A ladder of bounds on the lowest ¹A′, ³A′ and ³A″ levels of BeLiHe⁷⁺ (isosceles triangle with apex angle 90°, R = 0.8 bohr)

Two electrons move in the continuum around fixed nuclei: Be and Li are each a distance R from He, at an angle of 90°, where R = 0.8. In atomic units Ĥ = h₁ + h₂ + 1/r₁₂, with h = −∇²/2 − 4/r_Be − 2/r_He − 3/r_Li. Energies omit the nuclear repulsion, 6/0.8 + 8/0.8 + 12/1.131 ≈ 28.11. The point group is Cs, with Be at (0.52, 0, 0), He at (−0.17, −0.41, 0) and Li at (−0.58, 0.27, 0). In each of the sectors ¹A′ (totally symmetric), ³A′ and ³A″ (transforming like z), the levels are E₀ ≤ E₁ ≤ …, with each multiplet counted once. Enclose E₀.

Bounds are rounded outwards (lower ones and ρ down, upper ones up). Percentage gaps come from the printed numbers.

The simplest bound unites the centres. With the hydrogen-like g_A = −∇²/2 − 9/r_A, h = (4/9)g_Be + (2/9)g_He + (1/3)g_Li, so dropping the repulsion and filling each g's shells gives at least −81 for singlets (1s²) and −50.625 for triplets (1s 2s). The states of h below −3.21 are counted by the eigenvalues above 1 of its Birman–Schwinger kernel. Expanding that in 1518 Sturmians, with a bound on the rest, shows that eigenvalue number 14 is at most 0.962, so there are only 13: 9×a′ + 4×a″. Gaussian orbitals |i⟩ approximate those, and 9×a′ + 3×a″ more allow for correlation. Bounds on their residuals prove h ≥ Σ eᵢ|i⟩⟨i| − 3.21(1 − P), where P projects on all 25. These are the main ones used below, with their radius about the centre of charge, their mean inverse distance from each kind of centre (which shows where they sit) and their e:

orbital | √⟨r²⟩ | ⟨1/r_Be⟩ | ⟨1/r_He⟩ | ⟨1/r_Li⟩ | e
1a′ | 0.606 | 3.58 | 1.52 | 1.09 | −13.514
2a′ | 0.732 | 1.54 | 1.55 | 2.67 | −10.569
3a′ | 0.821 | 1.26 | 2.20 | 1.51 | −7.852
1a″ | 0.964 | 1.20 | 1.16 | 1.02 | −6.480
4a′ | 1.1 | 1.28 | 1.07 | 1.25 | −5.594
5a′ | 1.3 | 1.15 | 0.82 | 0.83 | −5.211
2a″ | 1.3 | 0.94 | 0.85 | 0.95 | −4.390
3a″ | 1.5 | 0.77 | 0.84 | 0.74 | −3.896

¹A′ has 18·19/2 (a′⊗a′) + 7·8/2 (a″⊗a″) = 199 configurations. ³A′ has 18·17/2 (a′⊗a′) + 7·6/2 (a″⊗a″) = 174 configurations. ³A″ has 18·7 (a′⊗a″) = 126 configurations. Without repulsion a configuration has its bare energy, the sum of its e. A state with an electron outside P is only known to lie above −13.514 − 3.21 = −16.724, a ceiling on every bound from these orbitals. Bazley's projection restores part of the repulsion: by Cauchy–Schwarz, 1/r₁₂ is at least the operator that is (Q r₁₂ Q)⁻¹ on a set Q of configurations and 0 elsewhere, so that replacement lowers every level.

Alone in Q, a configuration is lifted by 1/⟨r₁₂⟩, which is less than its true ⟨1/r₁₂⟩, while the others stay at their bare energies. The lowest few are:

sector | configuration | bare | ⟨r₁₂⟩ | bare + 1/⟨r₁₂⟩ | ⟨1/r₁₂⟩
¹A′ | (1a′)² | −13.514 − 13.514 = −27.028 | 0.6210 | −25.42 | 2.23
¹A′ | 1a′ 2a′ | −13.514 − 10.569 = −24.083 | 0.8769 | −22.94 | 1.62
¹A′ | 1a′ 3a′ | −13.514 − 7.852 = −21.366 | 0.9278 | −20.29 | 1.42
¹A′ | (2a′)² | −10.569 − 10.569 = −21.138 | 0.8216 | −19.92 | 1.72
³A′ | 1a′ 2a′ | −13.514 − 10.569 = −24.083 | 1.096 | −23.17 | 1.02
³A′ | 1a′ 3a′ | −13.514 − 7.852 = −21.366 | 1.043 | −20.41 | 1.10
³A′ | 1a′ 4a′ | −13.514 − 5.594 = −19.108 | 1.145 | −18.23 | 1.06
³A′ | 1a′ 5a′ | −13.514 − 5.211 = −18.725 | 1.300 | −17.96 | 0.893
³A″ | 1a′ 1a″ | −13.514 − 6.480 = −19.994 | 1.090 | −19.08 | 1.07
³A″ | 1a′ 2a″ | −13.514 − 4.390 = −17.904 | 1.375 | −17.18 | 0.872
³A″ | 1a′ 3a″ | −13.514 − 3.896 = −17.410 | 1.498 | −16.74 | 0.771
³A″ | 2a′ 1a″ | −10.569 − 6.480 = −17.049 | 1.168 | −16.19 | 0.992

With Q made of all configurations of the lowest orbitals (17 s in all), each sector's first two levels are bounded as follows:

orbitals | size of Q in ¹A′ | E₀ ≥ | E₁ ≥ | size of Q in ³A′ | E₀ ≥ | E₁ ≥ | size of Q in ³A″ | E₀ ≥ | E₁ ≥
1 | 1 | −25.418 | −24.083 | 0 | −24.083 | −21.366 | 0 | −19.994 | −17.904
2 | 3 | −25.347 | −22.819 | 1 | −23.171 | −21.366 | 0 | −19.994 | −17.904
3 | 6 | −25.333 | −22.798 | 3 | −23.166 | −20.402 | 0 | −19.994 | −17.904
4 | 7 | −25.328 | −22.798 | 3 | −23.166 | −20.402 | 3 | −19.076 | −17.904
6 | 16 | −25.286 | −22.752 | 10 | −23.136 | −20.389 | 5 | −19.066 | −17.904
9 | 31 | −25.274 | −22.727 | 22 | −23.127 | −20.376 | 14 | −19.050 | −17.410
13 | 55 | −25.270 | −22.724 | 42 | −23.126 | −20.360 | 36 | −19.026 | −17.158
19 | 120 | −25.205 | −22.668 | 101 | −23.103 | −20.333 | 70 | −19.011 | −17.110
25 | 199 | −25.137 | −22.595 | 174 | −23.089 | −20.302 | 126 | −18.976 | −17.103

For a normalized ψ of K symmetrized correlated Gaussians, λ = ⟨Ĥ⟩ is an upper bound and r = (Ĥ − λ)ψ is the residual. If λ < ρ ≤ E₁, then (Ĥ − E₀)(Ĥ − ρ) ≥ 0, which gives Temple's E₀ ≥ λ − ‖r‖²/(ρ − λ). Even with half its kinetic energy, h is certified to stay above −23. So with T the electrons' kinetic energy and any s > 0, Ĥ + c ≥ (T + s)/2 for c = 46 + s/2. Dividing the product by Ĥ + c discounts the residual's short wavelengths, and gives the weighted bound E₀ ≥ λ − μ(ρ + c)/(ρ − λ) for a certified μ ≥ 2⟨r|(T + s)⁻¹|r⟩. Both norms are rounded up far enough to cover the rounding of λ.

¹A′ has ρ = −22.595, s = 10 and c = 51:

K | λ | ‖r‖² | μ | Temple's bound | weighted bound | seconds
4 | −24.590 | 82.8 | 0.609 | −66.1 | −33.261 | 0.2
8 | −24.868 | 65.8 | 0.256 | −53.9 | −28.068 | 0.5
16 | −24.961 | 36.0 | 0.0716 | −40.2 | −25.821 | 1.1
32 | −24.990 | 20.0 | 0.0158 | −33.35 | −25.178 | 2.3
64 | −24.9960 | 8.78 | 0.00237 | −28.66 | −25.0241 | 5.4
128 | −24.99691 | 3.97 | 0.000271 | −26.65 | −25.00012 | 16
256 | −24.997006 | 1.51 | 2.94×10⁻⁵ | −25.626 | −24.997354 | 56

In the last row ρ − λ = 2.402006, so the weighted bound subtracts 2.94×10⁻⁵·28.405/2.402006 ≤ 0.000348.

³A′ has ρ = −20.302, s = 10 and c = 51:

K | λ | ‖r‖² | μ | Temple's bound | weighted bound | seconds
4 | −22.730 | 76.2 | 0.487 | −54.2 | −28.888 | 0.2
8 | −22.944 | 53.0 | 0.201 | −43.1 | −25.280 | 0.4
16 | −23.033 | 33.5 | 0.0603 | −35.3 | −23.711 | 0.8
32 | −23.058 | 18.6 | 0.0135 | −29.81 | −23.209 | 1.7
64 | −23.0639 | 8.68 | 0.00185 | −26.21 | −23.0845 | 4.9
128 | −23.06456 | 3.67 | 0.000224 | −24.40 | −23.06705 | 15
256 | −23.064641 | 1.48 | 2.86×10⁻⁵ | −23.601 | −23.064959 | 51

In the last row ρ − λ = 2.762641, so the weighted bound subtracts 2.86×10⁻⁵·30.698/2.762641 ≤ 0.000318.

³A″ has ρ = −17.103, s = 10 and c = 51:

K | λ | ‖r‖² | μ | Temple's bound | weighted bound | seconds
4 | −18.727 | 48.6 | 0.292 | −48.7 | −24.822 | 0.4
8 | −18.866 | 30.9 | 0.117 | −36.4 | −21.116 | 0.7
16 | −18.929 | 18.4 | 0.0353 | −29.1 | −19.585 | 1.6
32 | −18.945 | 11.4 | 0.00917 | −25.14 | −19.114 | 3.6
64 | −18.9484 | 4.77 | 0.00201 | −21.54 | −18.9854 | 8.0
128 | −18.94925 | 2.79 | 0.000422 | −20.47 | −18.95700 | 23
256 | −18.94937 | 1.28 | 0.000109 | −19.643 | −18.95138 | 85

In the last row ρ − λ = 1.84637, so the weighted bound subtracts 0.000109·33.897/1.84637 ≤ 0.00201.

Here are the lower bounds together. In brackets is each one's gap to the best upper bound, relative to the ionization energy (the ion's ground energy, from a separate trial function, less this level's upper bound: −13.504 + 24.997 = 11.493 for ¹A′, −13.504 + 23.064 = 9.560 for ³A′, −13.504 + 18.949 = 5.445 for ³A″).

method | ¹A′ | ³A′ | ³A″
united centres | −81 (487%) | −50.625 (288%) | −50.625 (582%)
bare | −27.028 (18%) | −24.083 (11%) | −19.994 (19%)
Bazley, one configuration | −25.418 (3.7%) | −23.171 (1.1%) | −19.077 (2.3%)
Bazley, 25 orbitals | −25.137 (1.2%) | −23.089 (0.25%) | −18.976 (0.49%)
Temple | −25.626 (5.5%) | −23.601 (5.6%) | −19.643 (13%)
weighted | −24.997354 (0.0030%) | −23.064959 (0.0033%) | −18.95138 (0.037%)
E₀ ∈ | [−24.997354, −24.997006] | [−23.064959, −23.064641] | [−18.95138, −18.94937]

³A′ − ¹A′ is in [1.932047, 1.932713], and the first row whose bound on ³A′ proves that order is "bare". ³A″ − ¹A′ is in [6.045626, 6.047984], and the first row whose bound on ³A″ proves that order is "bare". Adding at least 28.106 for the centres puts ¹A′ above 3.108, at least 16.705 above separated ground-state Be²⁺ + Li³⁺ + He²⁺ (at most −(4 − 5/16)² ≤ −13.597, by a screened 1s² trial function). Adding at least 28.106 for the centres puts ³A′ above 5.041, at least 17.541 above separated ground-state Be³⁺ + Li²⁺ + He²⁺ (−8 − 9/2 = −12.5). The lowest triplet is ³A′, as the same methods give ³A″ ≥ −18.95138. The last trial functions have these means, which are not bounds (Σ runs over the electrons, and equivalent centres are averaged):

state | kinetic energy | r₁₂ | 1/r₁₂ | Σ1/r_Be | Σ1/r_He | Σ1/r_Li
¹A′ | 12.077 | 0.748 | 1.806 | 6.252 | 3.175 | 2.507
³A′ | 13.674 | 1.13 | 0.987 | 5.077 | 2.989 | 3.813
³A″ | 10.238 | 1.16 | 0.998 | 4.640 | 2.634 | 2.120